Particular solutions in a notched heptagon

The vertices are A(1, 0), B(9, 0), C(10, 3), D(8, 4), E(5, 4), F(4, 3) and G(0, 1), anticlockwise. Enclose the lowest eigenvalues of the continuum −∇² with hard walls.

Bounds are rounded outwards (lower ones down, upper ones up), and the relative error ε is rounded up.

In polar coordinates about a corner, with θ = 0 on the next side and continuous across the polygon, write [ν] = J_ν(0.934r) sin νθ. If ν is a multiple of 180°/angle, this vanishes on both adjacent sides. The sum u of the terms below solves −∇²u = 0.934²u exactly, and is fitted to be small on the walls. Every fit starts from an accurate finite-element estimate of the level.

corner | angle | terms | r, θ at (6.5, 2) | value there
A | 135° | 0.57[4/3] − 0.09[8/3] − 1.11[4] | 5.852, 20.0° | −0.527
B | 108.43° | 1.53[1.660] + 0.5[3.320] | 3.202, 69.8° | 0.585
C | 98.13° | −0.09[1.834] + 1.35[3.669] | 3.640, 42.5° | 0.095
D | 153.43° | 0.67[1.173] + 0.05[2.346] − 0.51[3.519] | 2.500, 53.1° | 0.344
E | 135° | −0.55[4/3] − 0.46[8/3] | 2.500, 81.9° | −0.208
F | 198.43° | 2.35[0.907] + 0.92[1.814] − 0.51[2.721] + 0.41[3.628] | 2.693, 131.6° | 0.628
G | 71.57° | −1.18[2.515] | 6.576, 53.7° | 0.090

side | u at its midpoint, corner by corner | proved bound on its size along the side
AB | −0.255 − 0.086 − 0.278 + 1.012 − 0.364 = 0.029 | 0.037
BC | 0.116 + 0.103 + 0.214 − 0.475 + 0.061 = 0.019 | 0.033
CD | 0.228 + 0.480 + 0.049 − 0.765 + 0.056 = 0.048 | 0.049
DE | −0.309 + 0.209 + 0.195 − 0.076 + 0.022 = 0.041 | 0.054
EF | −0.090 − 0.416 + 0.541 − 0.022 + 0.038 = 0.051 | 0.054
FG | 0.3433 − 0.1872 − 0.0878 − 0.2180 + 0.1473 = −0.0024 | 0.013
GA | 0.025 − 0.192 + 0.123 + 0.003 + 0.021 = −0.020 | 0.022

On the disc of radius 2 about (6.5, 2), the angular mean of u is 1.007 J₀(0.934r), whose square integrates to 1.007²π×2²(J₀² + J₁²), with J₀ = 0.300 and J₁ = 0.582 at the rim. So ‖u‖ ≥ 2.33. Then ε = (wall maximum)√area/‖u‖ ≤ 0.054√28.5/2.33 ≤ 0.13, and Moler–Payne puts a level between 0.934²/(1 ± ε), in [0.77, 1.01]. It is λ₁, since finite elements prove λ₂ ≥ 1.57. Longer sums, with the wavenumber refitted, give:

terms | relative error ε | lower | upper | time
24 | 0.0075 | 0.883 | 0.897 | 0.4 s
32 | 0.00077 | 0.8893 | 0.8908 | 0.4 s
40 | 9.3×10⁻⁵ | 0.88998 | 0.89016 | 0.5 s
48 | 6.5×10⁻⁶ | 0.890062 | 0.890074 | 0.6 s

With one corner left out and all 40 terms placed at the others, ε is 0.042 without F (ν = 0.907), 0.021 without D (ν = 1.173), 0.018 without E (ν = 4/3), 0.0079 without B (ν = 1.660), 0.0016 without C (ν = 1.834), 0.0011 without A (ν = 4/3) and 5.2×10⁻⁵ without G (ν = 2.515).

Higher levels are enclosed in the same way, and numbered by finite-element bounds on their neighbours.

level | the one before ≤ | the next ≥ | ε, 48 terms | enclosure
2 | 0.891 | 2.33 | 1.3×10⁻⁵ | 1.585160 to 1.585202
3 | 1.59 | 2.82 | 8.6×10⁻⁵ | 2.36601 to 2.36643
4 | 2.37 | 3.28 | 0.00013 | 2.85998 to 2.86073